Quantum Max Cut on a graph with 7 vertices and 12 edges

On 7 qubits, hᵢⱼ = (1 − SWAPᵢⱼ)/2 projects on a singlet. Bound the top eigenvalue λ of Σ hᵢⱼ over the 12 edges 1–2, 2–3, 2–4, 2–5, 2–6, 2–7, 3–4, 3–7, 4–5, 4–7, 5–6, 6–7.

Bounds are rounded outwards (lower ones down, upper ones up). Percentages come from the printed bounds, and the share of λ that the matching achieves is rounded down.

Any state's score bounds λ from below. A maximum cut, {1,3,5,7} | {2,4,6}, misses 2–4, 2–6, 3–7, and scores 9/2 as a product state. Singlets on the matching 2–7, 3–4, 5–6 leave 1/4 on the other edges, and score 3 + 9/4 = 5.25.

From above, a star of d edges has Σh ≤ (d+1)/2, so the positive parts of 2⟨h⟩ − 1 form a fractional matching. Its dual, yᵢ + yⱼ ≥ 1 with y = 1 on {2} and 1/2 on {3…7} (0 elsewhere), gives λ ≤ (12 + 3.5)/2 = 7.75.

Squares of Hermitian operators are nonnegative, and expand by h² = h and {hᵢⱼ, hᵢₖ} = (hᵢⱼ + hᵢₖ − hⱼₖ)/2. Images are under (4 7)(5 6).
  (5 − 3h₁₂ − 2h₂₃ − (h₂₄ + h₂₅ + h₂₆ + h₂₇))² ≤ 25 − 12h₁₂ − 9h₂₃ − 5(h₂₄ + h₂₅ + h₂₆ + h₂₇) − (h₃₄ + h₃₇) − 0.5(h₄₅ + h₄₇ + h₅₆ + h₆₇) (non-edges dropped), weight 18
  (9 − 4h₂₄ − 5(h₃₄ + h₄₅) − 3h₄₇)² = 81 − 30h₂₄ − 35(h₃₄ + h₄₅) − 24h₄₇ − 10(h₂₃ + h₂₅) − 6h₂₇ − 12.5h₃₅ − 7.5(h₃₇ + h₅₇), weight 3, 2 images
  (5 − 2h₂₅ − 3(h₄₅ + h₅₆))² = 25 − 10h₂₅ − 13.5(h₄₅ + h₅₆) − 3(h₂₄ + h₂₆) − 4.5h₄₆, weight 8, 2 images
  (3 − 2(h₃₄ + h₃₇ + h₄₇))² = 9 − 6(h₃₄ + h₃₇ + h₄₇), weight 13
The weighted sum is ≥ 0, with constant 18×25 + 2×3×81 + 2×8×25 + 13×9 = 1453. Dropping non-edges, each coefficient of −h should reach 223:
  1–2: 18×12 = 216, short by 7
  2–3: 18×9 + 2×3×10 = 222, short by 1
  2–4, 2–7: 18×5 + 3×30 + 3×6 + 8×3 = 222, short by 1 each
  2–5, 2–6: 18×5 + 3×10 + 8×10 + 8×3 = 224
  3–4, 3–7: 18×1 + 3×35 + 3×7.5 + 13×6 = 223.5
  4–5, 6–7: 18×0.5 + 3×35 + 8×13.5 = 222, short by 1 each
  4–7: 18×0.5 + 2×3×24 + 13×6 = 231
  5–6: 18×0.5 + 2×8×13.5 = 225
Since h ≤ 1, λ ≤ (1453 + 12)/223 < 6.5696.

Diagonalization certifies 6.08870 ≤ λ ≤ 6.08871. Measured from the lower end, the stars are 27% off and these squares 7.9%. At level k of a hierarchy, a semidefinite program finds the best sum of squares of degree-k polynomials in Paulis or swaps:
  Pauli level 1 (13 moments): λ ≤ 7.7783, 28% off
  swap level 1 (70 moments): λ ≤ 6.0940, 0.087% off
  Pauli level 2 (70 moments): λ ≤ 6.08871, <0.001% off
  swap level 2 (127 moments, 0.4 s): λ ≤ 6.08871, <0.001% off

Uncertified ⟨h⟩ at swap level 1 (in brackets, the top eigenstate), for one edge of each symmetry class: 0.76 (0.75) on 1–2, 0.71 (0.71) on 2–3, 0.19 (0.20) on 2–4, 0.32 (0.32) on 2–5, 0.37 (0.36) on 3–4, 0.81 (0.79) on 4–5, 0.62 (0.64) on 4–7, 0.63 (0.64) on 5–6. The relaxation puts 4.024 on the 10 pairs within {3…7}, where a total spin ≥ 1/2 allows (5 − 1)(5 + 3)/8 = 4. That constraint alone gives 6.0899, closing 77% of the gap. Summed before rounding, the relaxation puts 3.606 on 3–4, 3–7, 4–5, 4–7, 5–6, 6–7, whose top eigenvalue is ≈ 3.589. That constraint alone gives 6.08948, closing 85% of the gap.

Total spin 7/2 scores 0. For each lower total spin S, the top eigenvalue, and its bound from swap level 1 with ⟨hS²⟩ = S(S+1)⟨h⟩ imposed:
  S = 5/2, irrep [6,1], dimension 7 − 1 = 6: 3.5; bound 3.501
  S = 3/2, irrep [5,2], dimension 21 − 7 = 14: x/2 ≈ 5.309, where x² − 19x + 89 = 0; bound 5.310
  S = 1/2, irrep [4,3], dimension 35 − 21 = 14: x/2 ≈ 6.089, where x³ − 29x² + 274x − 842 = 0; bound 6.089
Only S = 1/2 has a bound reaching λ.

By the printed squares alone, the matching achieves 5.25/6.5696 ≥ 79.9% of λ.